Saturation field of competing exchange on a 1/4-depleted body-centred cubic lattice, J = (1, 0.6, −1, 0.4)

Spins 1/2 sit on an infinite body-centred cubic lattice with 1/4 of its sites removed. Its 3D cell has six sites (A1, A2, B, C1, C2, D), and B(−1,0,0) is B shifted by (−1,0,0) cells. Each cell's 16 bonds form four symmetry classes:
class 1, J₁ = 1: A1–B, A1–B(−1,0,0), A1–B(−1,−1,0), A2–B, A2–B(0,−1,0), A2–B(−1,−1,0) (making sheets)
class 2, J₂ = 0.6: A1–C1, A1–C1(−1,0,0), A1–C1(0,1,0), A2–C2, A2–C2(1,0,0), A2–C2(0,−1,0) (making sheets)
class 3, J₃ = −1: A1–C2, A2–C1 (making dimers)
class 4, J₄ = 0.4: A1–D(0,1,1), A2–D (making three-site paths)
H = Σ J Sᵢ·Sⱼ − h Σ Sᶻᵢ counts each bond once, with ħ = 1. Bound h*, the least h at which the fully polarized state is a ground state.

Bounds are rounded outwards (lower ones down, upper ones up). Gaps come from the printed bounds.

Let p₁, p₂, p₃, p₄ average the singlet projector Π = 1/4 − S·S by class, and n average ν = 1/2 − Sᶻ. A cell's energy exceeds the polarized state's by −6p₁ − 3.6 p₂ + 2p₃ − 0.8 p₄ + 6hn. Since 0 ≤ Πᵢⱼ ≤ νᵢ + νⱼ, and the antiferromagnetic couplings sum to 5.2 at A1, 6 at B, 1.8 at C1 and 0.8 at D, h* ≤ 6.

Give a magnon, or one flipped spin, the amplitudes u = −7, −7, 12, 1, 1, 1 on A1, A2, B, C1, C2, D in every cell. A bond's Π is then (Δu)²/2, and by class Σ(Δu)² is 6 × 19² = 2166, 6 × 8² = 384, 2 × 8² = 128 and 2 × 8² = 128. So h* ≥ (2166 + 0.6 × 384 − 128 + 0.4 × 128)/(2 × 245) = 5799/1225 > 4.733.

This optimized state lies below the polarized one for h under its entry, by interval arithmetic.
state | h* ≥
one magnon, with Bloch phases (0°, 0°, 0°) per cell | 4.740
A search for compact bound states of two, three or four magnons found none that beats one magnon.

Spread the coefficients of −6p₁ − 3.6 p₂ + 2p₃ − 0.8 p₄ + 6hn over a cluster to make an operator W, perhaps with added terms whose weights cancel over equivalent places. If W ≥ 0, then summing its symmetry copies shows that no state lies below the polarized one, so h* ≤ h. Here is one of 12 clusters tried with tuned weights, the best trade-off of bound and simplicity in its size range:
I, a square with one of its 15 neighbours: A1, B, A2, C1, D(0,1,1)
The table has the best h at which a search by Newton's method certified each, to 0.001, with the number of free weights in brackets.
cluster | sites | equal weights | tuned weights | added pair terms | added three-site terms | gap relative to 4.740 | seconds
I | 5 | 5.250 | 4.741 (2) | 4.741 (4) | 4.741 (5) | 0.021% | 0.3

At h = 4.75, number the sites of I from 1 to 5 and share out these weights evenly:
Π, class 1, total −6: −2.2 over 1–2; −3.8 over 2–3
Π, class 2, total −3.6: −3.6 over 1–4
Π, class 3, total 2: 2 over 3–4
Π, class 4, total −0.8: −0.8 over 1–5
ν, A sites, total 9.5: 5.4 over 1; 4.1 over 3
ν, B sites, total 4.75: 4.75 over 2
ν, C sites, total 9.5: 9.5 over 4
ν, D sites, total 4.75: 4.75 over 5
With 1 to 5 flipped spins, W's lowest levels are 0.0094, 2.9, 8.1, 17, 28. Interval Cholesky factorization proves W ≥ 0.0094 outside the polarized state, where it vanishes, so h* ≤ 4.75. The table's 4.741 comes from a separate certificate at that h, with the weights tuned to seven decimals.

The best upper bound is the table's entry for I with tuned weights, whose certificate isn't printed. So 4.740 ≤ h* ≤ 4.741. The two sides are only 0.001 apart.